Gap of an XYZ ferromagnet at its factorizing field on the checkerboard lattice

Spins ½ sit on the checkerboard lattice (each site has 4 axial bonds and 2 diagonal bonds). H sums a term h over the bonds: P + 2Q on axial bonds and 2P + 4Q on diagonal bonds, where P projects on 3|↑↑⟩ − 4|↓↓⟩ and Q on the singlet. Bound the least nonzero level Δ in the limit of large tori.

All bounds are rounded outwards (lower ones down, upper ones up). The percentage width comes from the printed bounds.

In Pauli matrices, h = 3/4 − (37/50)XX′ − (13/50)YY′ − (1/4)ZZ′ − (7/100)(Z + Z′) on axial bonds and h = 3/2 − (37/25)XX′ − (13/25)YY′ − (1/2)ZZ′ − (7/50)(Z + Z′) on diagonal bonds. The two uniform products of |↑⟩ ± (√3/2)|↓⟩ have zero energy, and overlap by 1/7 per site.

Upper bounds. Call one ground state's spin 0 and the orthogonal spin 1. Then h on axial bonds gives 01 the energy 37/25 and 11 the energy 1/25, with amplitude −13/25 for 01 ↔ 10 and −2√3/25 for 01 ↔ 11; h on diagonal bonds gives 01 the energy 74/25 and 11 the energy 2/25, with amplitude −26/25 for 01 ↔ 10 and −4√3/25 for 01 ↔ 11. Waves of a few flips become orthogonal to both ground states on large tori. One flip spread evenly over all sites costs 4 × 24/25 + 2 × 48/25 = 192/25. The normalized uniform waves of one flip, two on axial bonds and two on diagonal bonds have the matrix [[192/25,−4√6/25,−8√3/25], [−4√6/25,467/25,−26√2/25], [−8√3/25,−26√2/25,446/25]], whose lowest level gives Δ ≤ 7.630. Bloch waves of all configurations within 1, 2 moves of one flip (8, 46 per cell, 0.05 s) give 7.630, 7.626, and 99.3% of the best one's weight is on single flips. Allowing up to 4 moves gains nothing in the first 4 digits.

Lower bounds come from H² ≥ γH. In H², products of disjoint bonds are ≥ 0, and adjacent ones obey {h,h′} ≥ −c(h + h′), with c set by the worse parity sector of three spins:
axial then axial, on ↓↑↑, ↑↓↑, ↑↑↓, ↓↓↓: h + h′ = [[34,−25,0,−12], [−25,50,−25,0], [0,−25,34,−12], [−12,0,−12,32]]/25, {h,h′} = [[450,−850,769,−492], [−850,1250,−850,600], [769,−850,450,−492], [−492,600,−492,512]]/625, c = 319/850
axial then diagonal, on ↓↑↑, ↑↓↑, ↑↑↓, ↓↓↓: h + h′ = [[43,−25,0,−24], [−25,75,−50,0], [0,−50,59,−12], [−24,0,−12,48]]/25, {h,h′} = [[900,−1700,1538,−984], [−1700,2500,−1700,1200], [1538,−1700,900,−984], [−984,1200,−984,1024]]/625, c = 0.5367 ≤ 0.537
diagonal then diagonal, on ↓↑↑, ↑↓↑, ↑↑↓, ↓↓↓: h + h′ = [[68,−50,0,−24], [−50,100,−50,0], [0,−50,68,−24], [−24,0,−24,64]]/25, {h,h′} = [[1800,−3400,3076,−1968], [−3400,5000,−3400,2400], [3076,−3400,1800,−1968], [−1968,2400,−1968,2048]]/625, c = 319/425
Also h ≤ h² ≤ 2h on axial bonds and 2h ≤ h² ≤ 4h on diagonal bonds. So the weakest bonds, the diagonal ones, are left with γ = 2 − 8 × 0.537 − 2 × 319/425 ≈ −3.8, which proves nothing.

Knabe's argument squares the star of bonds at each site, which counts each adjacent pair once and each h² twice. The star of 6 has gap ≥ 1.355. Then the weakest bonds, the diagonal ones, are left with γ = 1.355 + 1.355 − 4 ≈ −1.3, which proves nothing.
The triangles of bonds have gap ≥ 2.164 (a root of 625x² − 3975x + 5676). Square each instead, correct the count of h², and pay c for the adjacent pairs left over. Then the weakest bonds, the diagonal ones, are left with γ = 2 × 2.164 − 4 − 4 × 0.537 − 2 × 319/425 ≈ −3.3, which proves nothing.

A semidefinite program instead splits H² − γH, sharing out its nearby products and each P and Q among clusters so that every cluster's operator is ≥ 0:
clusters added | shapes so far | unknown weights | Δ ≥ | seconds
three connected sites | 5 | 14 | 2.09 | 0.04
a site with its neighbours and all their mutual bonds | 6 | 44 | 4.64 | 0.2
loops of 3, 4 and 8 sites | 8 | 58 | 6.75 | 0.7
all connected sets of 4 | 23 | 198 | 6.76 | 1
all connected sets of 5 | 78 | 1101 | 7.543 | 5
Without the products of disjoint bonds, the last row would give 3.75.

So 7.543 ≤ Δ ≤ 7.626, a width of 1.1% of the upper bound.